Boundary terms in a cluster bound for the periodic Anderson model on the square lattice at n = 3/2

Spin-½ electrons move on an infinite two-dimensional lattice. Each site i also has a second orbital, labelled i′. The bond vectors, in the lattice basis, are (1,0), (0,1). Each site has four bonds.

  H = −Σ_bonds t T_ij + Σ_sites [U₂ d_i′ + ε′ n_i′ − v T_ii′],

with T_ij = Σ_σ (c†_iσ c_jσ + h.c.), n_i = n_i↑ + n_i↓ and d_i = n_i↑ n_i↓. Here t = 1, U₂ = 8, ε′ = −4 and v = 2. There are n = 3/2 electrons per site, and e is the ground-state energy per site.

Take the cluster 00 01 10, with sites numbered 1 to 3 in that order. Sites are named by position, so 10 is the site at (1,0). Which equalities between the means of equivalent operators raise its lower bound on e most, starting from equal weights?

Bounds are rounded outwards (lower ones down, upper ones up). Gaps and percentages come from the printed numbers.

Averaging a ground state over the lattice's symmetries keeps its energy and gives equivalent terms equal means. So if a cluster operator h has the same total coefficient, for each type of term, as one cell of H − μ Σ (n_i + n_i′), then e − 1.5μ = ⟨h⟩, which is at least the lowest level λ of h over all sectors of particle number and Sᶻ. Each bound has its own best μ, and a cluster's means refer to a mixture of the lowest states of h with the right density. The cluster has the bonds 12 13. Equal weights give
  h = −(2/3)(T_11′ + T_22′ + T_33′) − (T_12 + T_13) + (8/3)(d_1′ + d_2′ + d_3′) − (4/3)(n_1′ + n_2′ + n_3′) − μ[(1/3)(n_1 + n_1′ + n_2 + n_2′ + n_3 + n_3′)],
and e ≥ −7.2323 at μ ≈ −2.46. The largest sector has 400 states. Some of the means that should agree are (uncertified)
  T_11′ 0.866, T_22′ 0.971;
  n_1 0.814, n_2 0.577.

Upper bounds come from trial states. Uncorrelated sites, filled at random so as to minimize just the on-site terms, have energy about −5.6503. A Hartree–Fock state in a doubled cell (local spins up to 0.39 per orbital, hardly any net spin) gives e ≤ −6.2204. Separate strips holding 4/5 of the bonds, in matrix-product states of bond dimension 120, give e ≤ −6.2601. A gap is the distance from a lower bound to −6.2601, relative to the energy −5.6503 + 6.2601 = 0.6098 gained over the uncorrelated sites.

If operators F and G are equivalent in the lattice, a multiple of F − G may be added to h, and the best one forces ⟨F⟩ = ⟨G⟩. Below, operators are averaged over the permutations generated by (2 3). We write S_i for the spin at i and X_ij = Σ_σ (c†_iσ c_jσ + h.c.) n_i,−σ. For the five types of operator whose means disagree most, among simple ones on up to three orbitals, imposing just the most violated relation gives
  n_1 T_22′ − n_2 T_11′, with mean 0.274: e ≥ −7.1585;
  n_1 − n_2, with mean 0.237: e ≥ −7.1978;
  n_1 n_1′ − n_2 n_2′, with mean 0.224: e ≥ −7.2004;
  n_1 n_2′ − n_1′ n_2, with mean 0.199: e ≥ −7.2130;
  n_1 n_1′ n_2′ − n_1′ n_2 n_2′, with mean 0.185: e ≥ −7.1887.
Each step below makes such trials and keeps the best, reoptimizing all coefficients. An arrow is a translation, and ~ another symmetry.
step | F | G | their sites | ⟨F⟩, ⟨G⟩ before | both after | lower bound | its rise as a share of the starting gap
1 | n_1 T_22′ | n_2 T_11′ | 00 01 ~ 01 00 | 0.682, 0.408 | 0.528 | −7.1585 | 7.6%
2 | X_12 | X_21 | 00 01 ~ 01 00 | 0.355, 0.285 | 0.313 | −7.1499 | 0.9%
3 | X_22′ | X_11′ | 01 → 00 | 0.412, 0.335 | 0.372 | −7.1454 | 0.5%
4 | X_1′2 | X_2′1 | 00 01 ~ 01 00 | 0.182, 0.132 | 0.154 | −7.1402 | 0.5%
5 | n_1 n_2′ | n_1′ n_2 | 00 01 ~ 00 01 | 0.574, 0.511 | 0.545 | −7.1323 | 0.8%
6 | T_22′ | T_11′ | 01 → 00 | 0.996, 0.939 | 0.972 | −7.1188 | 1.4%
7 | X_2′1′ | X_1′2′ | 01 00 ~ 00 01 | 0.037, 0.003 | 0.026 | −7.1143 | 0.5%
8 | n_2′ S_1·S_1′ | n_1′ S_2·S_2′ | 01 00 ~ 00 01 | −0.125, −0.143 | −0.131 | −7.1121 | 0.2%
9 | n_1 T_1′2 | n_2 T_12′ | 00 01 ~ 01 00 | 0.016, −0.035 | −0.011 | −7.1092 | 0.3%

At step 5 the largest mismatch, 0.071 between T_1′2 and T_12′, would have gained 0.0021, against 0.0079 for the one kept. Steps 1, 2, 3, 4, 5, 7, 8 and 9 bring in operators that h did not contain. Rounded to three decimals, the final certificate, at μ = −2.317, adds to h
  0.222(n_1 T_22′ − n_2 T_11′) + 0.137(X_12 − X_21) − 0.101(X_22′ − X_11′) + 0.82(X_1′2 − X_2′1) + 0.664(n_1 n_2′ − n_1′ n_2) + 0.557(T_22′ − T_11′) + 0.262(X_2′1′ − X_1′2′) + 0.279(n_2′ S_1·S_1′ − n_1′ S_2·S_2′) + 0.114(n_1 T_1′2 − n_2 T_12′).
With 0, 1, 2, … electrons the lowest levels are about 0.00, −1.59, −2.75, −3.22, −3.634, −3.634, −3.627, −3.51, −3.29, −1.09, 1.23, 5.24, 9.27. The proved minimum gives e ≥ −3.6338 − 2.317 × 1.5 = −7.1093. A separate certificate, not shown, has less rounded coefficients, and its own minimum over all particle numbers gives −7.1092.

Optimizing the weights of H's terms imposes 4 relations and gives −7.1345. Whole families (on any orbitals, primed or not), with P_ij = c†_i↑ c†_i↓ c_j↓ c_j↑ + h.c., Y_ij = Σ_σ (c†_iσ c_jσ + h.c.)(n_i,−σ − n_j,−σ)², S_ij = ½ c†_i σ c_j + h.c. (σ being the Pauli matrices) and R_kij = c†_k↑ c†_k↓ (c_i↓ c_j↑ + c_j↓ c_i↑) + h.c., add to that:
family | more relations | lower bound | share of that gap closed
+ S_k·S_ij | 6 | −7.0973 | 4.3%
+ n_k S_i·S_j | 6 | −7.1006 | 3.9%
+ X_ij | 6 | −7.1011 | 3.8%
+ n_k T_ij | 6 | −7.1091 | 2.9%
+ R_kij | 6 | −7.1127 | 2.5%
+ T_ij | 1 | −7.1195 | 1.7%
+ d_k S_i·S_j | 6 | −7.1204 | 1.6%
+ d_k T_ij | 6 | −7.1208 | 1.6%
+ Y_ij | 2 | −7.1232 | 1.3%
+ S_i·S_j | 2 | −7.1244 | 1.2%
+ n_i d_j | 6 | −7.1292 | 0.6%
+ n_k n_i n_j | 2 | −7.1324 | 0.2%
+ d_i d_j | 2 | −7.1328 | 0.2%
+ n_i n_j | 2 | −7.1333 | 0.1%
+ P_ij | 2 | −7.1339 | 0.1%
+ the families on up to two orbitals together | 24 | −7.0956 | 4.4%
+ the families on up to three orbitals together | 62 | −7.0827 | 5.9%
The first eight families' largest mismatches at the optimized weights are S_2′·S_12 −0.112 against S_1′·S_12 −0.201; n_1′ S_1·S_2′ −0.025 against n_2′ S_1′·S_2 −0.069; X_1′2 0.182 against X_2′1 0.112; n_2′ T_1′2 0.401 against n_1′ T_12′ 0.264; R_21′2′ 0.093 against R_11′2′ 0.035; T_1′2 0.381 against T_12′ 0.232; d_1 S_1′·S_2′ 0.001 against d_2 S_1′·S_2′ −0.007; d_1 T_1′2 −0.035 against d_2 T_12′ −0.054.
The family d_i, with one relation, gains next to nothing alone and has no row. The last row took 5 s from a warm start, and the nine chosen relations reach 82% of its gain over their starting point.

The gap 0.8226 of the best bound splits among the terms of H by the difference of their uncertified means:
term | coefficient per site | mean in the bound | in the best trial state | part of the gap
d_i′ | 8 | 0.02618 | 0.04712 | 0.168
n_i′ | −4 | 0.86005 | 0.89047 | −0.122
T_ii′ | −2 | 0.93062 | 1.13368 | −0.406
T_ij | −2 | 0.99534 | 0.40397 | 1.183

Result: −7.0827 ≤ e ≤ −6.2601, a gap of 135%. The lower bound comes from adding the families on up to three orbitals together, by a separate certificate that is not shown. The best mean-field energy found, −6.2204, is too high by 0.0397 to 0.8623.